Band bottom of a hexagonal array of antidots with plane group p6mm

A particle in the infinite continuum has H = −∇²/(4π²) + V. The cell is spanned by two unit vectors 120° apart. With centres in fractional coordinates, V = 2.5 in a disc of radius 0.35 centred at (0, 0); and V = 0 elsewhere. Bound its least energy E₀.

Bounds are rounded outwards (lower ones down, upper ones up), and each term in a sum's upper bound is rounded up. Percentage widths come from the printed numbers.

The discs fill f = π×0.35²/(√3/2) ≈ 0.44438 of the cell. So ⟨V⟩ ≈ 1.11095, its variance is σ² ≈ 1.543, and 0 ≤ E₀ ≤ 1.111. Wave vectors are listed in the reciprocal basis, so exp(2πi G·r) is periodic for integers G = (h, j), and |G|² = (4/3)[h² + hj + j²]. The ground state is periodic, and every wave but the constant has kinetic energy t = |G|² ≥ 4/3. Temple's bound is ⟨V⟩ − σ²/(4/3 − ⟨V⟩) ≥ −5.83, no better than min V. Capping all those t at 4/3 lowers H to 4/3 + V minus 4/3 times the projector on the constant. So E is a lower bound if 4/3 + V − E is positive, with harmonic mean at least 4/3. At E = 0.436 that mean is 1/(0.44438/(4/3 + 2.064) + 0.55562/(4/3 − 0.436)) ≈ 1.33335.

The Fourier coefficients are V(G) = V f F S, where F = 2J₁(x)/x at x = 2π|G| × radius, and S is the mean of exp(−2πi G·r) over the centres. Let w sum |V(G)|² over a set of equivalent G, so that by Parseval the w total σ². Off the constant, H ≥ t, so by the Schur complement any E below 4/3 with Σ w/(t − E) ≤ ⟨V⟩ − E is a lower bound. Try E = 0.141, with F and w calculated from unrounded values:

G | count | t | x | F | S | w | w/(t − 0.141) ≤
(1, 0) | 6 | 4/3 | 2.54 | 0.384 | 1 | 1.0901 | 0.9143
(1, 1) | 6 | 4 | 4.40 | −0.092 | 1 | 0.0626 | 0.0163
(2, 0) | 6 | 16/3 | 5.08 | −0.132 | 1 | 0.1292 | 0.0249
(2, 1) | 12 | 28/3 | 6.72 | −0.027 | 1 | 0.0106 | 0.0012
(3, 0) | 6 | 12 | 7.62 | 0.043 | 1 | 0.0136 | 0.0012
(2, 2) | 6 | 16 | 8.80 | 0.060 | 1 | 0.0267 | 0.0017
(3, 1) | 12 | 52/3 | 9.16 | 0.049 | 1 | 0.0356 | 0.0021
(4, 0) | 6 | 64/3 | 10.16 | 0.0008 | 1 | 4.70×10⁻⁶ | 0.0001

The remaining 0.1746, or 11% of σ², has t ≥ 76/3 and adds at most 0.0070. The total, 0.9688, is under ⟨V⟩ − E ≥ 0.9699, so E₀ ≥ 0.141, which is worse than 0.436.

Now keep all waves below t = Λ, and write [g] for a function's matrix in them. Schur's bound subtracts ([V²] − [V]²)/(Λ − E) from [V]. Capping the kinetic energy at Λ replaces [V] by [1/(Λ + V − E)]⁻¹ − Λ + E, since a positive g is at least [1/g]⁻¹. Either way, E is a lower bound if t plus that matrix has no eigenvalue below E.

waves | Λ | Ritz (upper) | Schur | capped | width/(⟨V⟩ − E₀) | time
1 | 4/3 | 1.12 | −0.03 | 0.43 | 128% | 4 ms
7 | 4 | 0.64 | 0.46 | 0.53 | 20% | 4 ms
19 | 28/3 | 0.577 | 0.553 | 0.557 | 3.7% | 5 ms
73 | 28 | 0.5724 | 0.5679 | 0.5681 | 0.80% | 13 ms
199 | 76 | 0.57107 | 0.57015 | 0.57017 | 0.17% | 57 ms
595 | 676/3 | 0.57085 | 0.57065 | 0.57065 | 0.037% | 0.7 s

So 0.57065 ≤ E₀ ≤ 0.57085. From 73 waves on, the width falls about as Λ^−1.5. The Ritz state has kinetic energy 0.29, and 11% of its weight in the discs, which fill 44%.

Second-order perturbation theory has Σw/t ≈ 0.8176 + 0.0157 + 0.0242 + 0.0011 + 0.0011 + 0.0017 + 0.0021 + 2×10⁻⁷, plus at most 0.0069. Its energy, in [0.240, 0.248], is provably too low.

At other strengths:

V scaled by | ⟨V⟩ | capped, one wave | E₀ from 199 waves
−1 | −1.111 | −1.933 | [−1.8320, −1.8313]
0.25 | 0.278 | 0.212 | [0.2285, 0.2287]
1 | 1.111 | 0.436 | [0.57017, 0.57107]
4 | 4.444 | 0.549 | [0.9440, 0.9508]